Bosons with frustrated hopping on the zigzag chain at filling 1/4

Each site of the infinite zigzag chain (short bonds join i to i + 1, and long bonds i to i + 2) holds any number of bosons, n = b†b. A site has 2 short bonds and 2 long bonds.
H = Σ_short K_ij + ¼ Σ_long K_ij + Σ u_i, with K_ij = b_i†b_j + h.c. and u = 2n(n − 1).
Bound e, the lowest energy per site at mean density ⟨n⟩ = 1/4.

Bounds and percentage ranges are rounded outwards (lower ends down, upper ends up). Gaps and other percentages come from the printed numbers.

Anderson's bound writes H as a sum of overlapping cluster Hamiltonians h, each at least its lowest level. A chemical potential handles the density: replacing u by v = u + 2.5n shifts e by 0.625. Each h conserves N = Σ n, so small N can be diagonalized (levels at or near the minimum are rounded down, to certified floors). For the tail of large N, h is bounded by a sum of one-site floors, since ±K_ij ≤ n_i + n_j.
A short bond has h = K₁₂ + 0.4(v₁ + v₂). On |0, 2⟩, |1, 1⟩, |2, 0⟩ it is [3.6, √2, 0; √2, 2, √2; 0, √2, 3.6]. For N = 0…2 the lowest levels are 0, −0.00001, 0.6459. For whole n the floor is 0.8n² − 0.8n ≥ 0 on each end, so h ≥ 0 for all N.
A long bond has 1/4 times the h of a short bond.
So e ≥ −0.625 − 0.00001 − 0.00001 ≥ −0.6251.

For the star of bonds around a site, let h be 0.49u + 1.12n at the centre, plus the mean of 0.3u + 0.84n + K over its 2 short neighbours, plus the mean of 0.21u + 0.12n + 0.25K over its 2 long neighbours. For N = 0…5 the lowest levels are 0, −0.0851, −0.08589, −0.0238, 0.1453, 0.455. For whole n the floor is 0.98n² − 1.11n ≥ 0.35n − 0.48 on the centre, 0.3n² − 0.38n ≥ 0.35n − 0.43 on each of 2 tips and 0.21n² − 0.275n ≥ 0.35n − 0.415 on each of 2 tips, so h ≥ 0.35N − 2.17, which is at least −0.07 from N = 6 on. The stars add up to H with u replaced by u + 2.08n, so e ≥ −0.52 − 0.08589 ≥ −0.6059.

Trial states bound e from above. The best Gutzwiller product of one-site states that was found has probabilities P(0), P(1), … ≈ 0.756, 0.238, 0.006, <0.001, … with |⟨b⟩| = 0.48; its phases are optimized over a 2-site cell. From its unrounded amplitudes, on-site energy 0.02455 and hopping −0.34333 give e ≤ −0.3187. Products of clusters of 2 sites, holding 1/2 of the short bonds, give −0.3344. Matrix-product states of bond dimension 2, 4, 8 and 12 give −0.3623, −0.3650, −0.3653 and −0.3653.

In the table, a cluster's bonds first have equal weights within a class, each with its share of its ends. Then each u, n and bond gets its own weight. The chemical potential is optimized for every entry. Sectors up to the listed N are certified one by one. A double star is a bond and every bond that touches it. A star's rim is the bonds among its tips. 'With all neighbours' adds every adjacent site, and all bonds among them. An asterisk means that the tail's floor is reached, so a higher N could do better. Gaps from the reweighted bounds to −0.3653 are relative to T = 0.367, the size of the hopping energy in the matrix-product state.
clusters | sites | N ≤ | states in the largest sector | e ≥ (equal) | e ≥ (reweighted) | gap | seconds
bonds | 2, 2 | 24 | 25 | −0.6251 | −0.6251 | 71% | 0.4
pairs of adjacent bonds of one class | 3, 3 | 4 | 15 | −0.6251 | −0.6251 | 71% | 0.1
triangles | 3 | 4 | 15 | −0.4167 | −0.3751 | 2.7% | 0.08
two triangles on one bond | 4 | 5 | 56 | −0.3847 | −0.3751 | 2.7% | 0.1
stars | 5 | 6 | 210 | −0.6152 | −0.6054 | 65% | 0.3
stars with their rims | 5 | 8 | 495 | −0.3927 | −0.3709* | 1.5% | 1
6 consecutive sites | 6 | 10 | 3003 | −0.3986 | −0.3694* | 1.1% | 16
double stars | 6, 7 | 7 | 1716 | −0.5994* | −0.3761* | 2.9% | 4
triangles with all neighbours | 7 | 7 | 1716 | −0.5453* | −0.5001* | 37% | 3
bonds with all neighbours | 6, 7 | 7 | 1716 | −0.5453* | −0.3761* | 2.9% | 3

For the 6 consecutive sites, leaving the weights of n, of u or of the bonds unoptimized gives −0.3749, −0.3696 or −0.3739. With all weights free, also making equivalent sites agree on every P(n) up to n = 4 adds nothing visible. Thus −0.3694 ≤ e ≤ −0.3653, and the Gutzwiller bound is too high by 12% to 14% of T.

With the hopping scaled by s, using reweighted 6 consecutive sites:
s | e ≥ | Gutzwiller e ≤ | its largest |⟨b⟩|
1/4 | −0.0923 | −0.0733 | 0.45
1/2 | −0.1845 | −0.1518 | 0.46
3/4 | −0.2769 | −0.2339 | 0.47
5/4 | −0.4620 (limited by the tail) | −0.4054 | 0.48
3/2 | −0.5547 (limited by the tail) | −0.4934 | 0.49
2 | −0.7955 (limited by the tail) | −0.6722 | 0.49
As e is concave in s, the true hopping energy at s = 1 is at least (−0.5547 + 0.3653)/0.5 = −0.3788 and at most (−0.3653 + 0.0923)/0.75 = −0.364.